Quantum free energy of scalar vibrations on the bilayer Lieb lattice at T = 1/2

The infinite bilayer Lieb lattice has sites A to F in each cell (r₁,r₂). The bonds are A–B, A–C, A–C(−1,0), A–E, A–E(0,−1), B–D, B–D(−1,0), B–F, B–F(0,−1), C–D, E–F and their translates, where a bare letter means cell 0. Each site has one displacement u, with mass 4 on A, B and 1 on C, D, E, F and a pinning energy (1/2)u². Bonds have energy ½κ(u − u′)², with κ = 1 on every bond. With ħ and Boltzmann's constant 1, bound W, the excess of the quantum over the classical free energy per mode.

Bounds are rounded outwards (lower ones down, upper ones up), and the gaps between them come from the printed numbers.

W is the mean of g = T ln(sinh y/y), y = √x, over the eigenvalues x = ω² of D, the matrix of force constants with each row divided by the mass of its site. As a sum of T ln(1 + x/ν²) over Matsubara frequencies ν, g(x) has derivatives of alternating sign. The absolute entries of D map the site weights (1, 1, 2, 2, 2, 2) to (15/4, 15/4, 12, 12, 12, 12), at most 6 times as much, so x ≤ 6, and pinning gives x ≥ 1/4.

Each of the two sites A and B has one spring to mass 4 and four springs to mass 1, so Dᵢᵢ = 3/2 and (D²)ᵢᵢ = (3/2)² + 1/16 + 4×1/4 = 53/16.
Each of the four sites C, D, E and F has two springs to mass 4 and one spring to mass 1, so Dᵢᵢ = 4 and (D²)ᵢᵢ = 4² + 2×1/4 + 1 = 35/2.

For k = 0, 1, …, the moments mₖ = ⟨xᵏ⟩ begin 1, 19/6, 613/48, 5509/96, 209065/768, 2046919/1536, 81779053/12288. The means of (6 − x)xᵏ begin 17/6, 299/48, 1847/96, 55367/768, 461861/1536, 16473059/12288. Those of (x − 1/4)xᵏ begin 35/12, 575/48, 10405/192, 198047/768, 3884773/3072, 77685215/12288, and with both factors 265/48, 3395/192, 51673/768, 868355/3072.

A Gauss, Radau or Lobatto rule replaces the spectrum by a few weighted nodes with the same moments up to order K, fixing none, one or both ends of x's range as nodes. The others are the roots of a polynomial that is orthogonal under the weight which vanishes at those ends. The rule integrates a Hermite interpolant of g, whose remainder has one sign, so rules with a node at 1/4 give lower bounds and the others upper bounds.
K = 1: Lobatto gives (34/69) g(1/4) + (35/69) g(6) ≈ 0.010 + 0.216, so W ≥ 0.226.
   Gauss gives g(19/6), so W ≤ 0.241.
K = 2: Radau gives (79/324) g(1/4) + (245/324) g(115/28) ≈ 0.00504 + 0.23047, so W ≥ 0.23551.
   Radau gives 0.74533 g(299/136) + (395/1551) g(6) ≈ 0.12775 + 0.10862, so W ≤ 0.23637.
K = 3: Lobatto gives 0.1676 g(1/4) + 0.668417 g(679/212) + 0.16399 g(6) ≈ 0.003463 + 0.162488 + 0.069940, so W ≥ 0.235891.
   Gauss, from the roots of 1264x² − 7808x + 8583, gives 0.4764607 g(1.430552) + 0.5235393 g(4.746663) ≈ 0.0543140 + 0.1816474, so W ≤ 0.235962.
K = 4: Radau, from the roots of 13420x² − 94877x + 140325, gives 0.0959240 g(1/4) + 0.470645 g(2.10691) + 0.433431 g(4.96291) ≈ 0.001982 + 0.077502 + 0.156454, so W ≥ 0.235938.
   Radau, from the roots of 193040x² − 1037296x + 969699, gives 0.3928061 g(1.205098) + 0.518593 g(4.16838) + 0.0886005 g(6) ≈ 0.0379741 + 0.1601818 + 0.0377873, so W ≤ 0.235944.

Gaps are relative to the last row's midpoint, W ≈ 0.236.
K | W ≥ | W ≤ | gap/W
5 | 0.23594024 | 0.23594073 | 0.00021%
6 | 0.235940639 | 0.235940665 | 1.1×10⁻⁵%
These rules and 20 exact moments took 0.1 s. The Wigner–Kirkwood series begins 19/72 − 613/17280 + 787/77760 − 41813/11612160 ≈ 0.2349. At K = 6, knowing only x ≤ 12 gives W ≤ 0.235940682, and having no ceiling W ≤ 0.235940729, which multiply the gap by 1.7 and 3.5. A floor of 0 in place of 1/4 gives W ≥ 0.235940637, which multiplies it by 1.08.

Doubling the mass of every B changes the moments to 1, 73/24, 197/16, 42449/768, 800927/3072, …, and K = 6 then gives 0.226528992 ≤ W′ ≤ 0.226529021. The reduced isotopic partition-function ratio r per B has ln r = 6(W − W′)/T, so 0.11293941 ≤ ln r ≤ 0.11294008, where Bigeleisen and Mayer's first-order formula gives 0.125.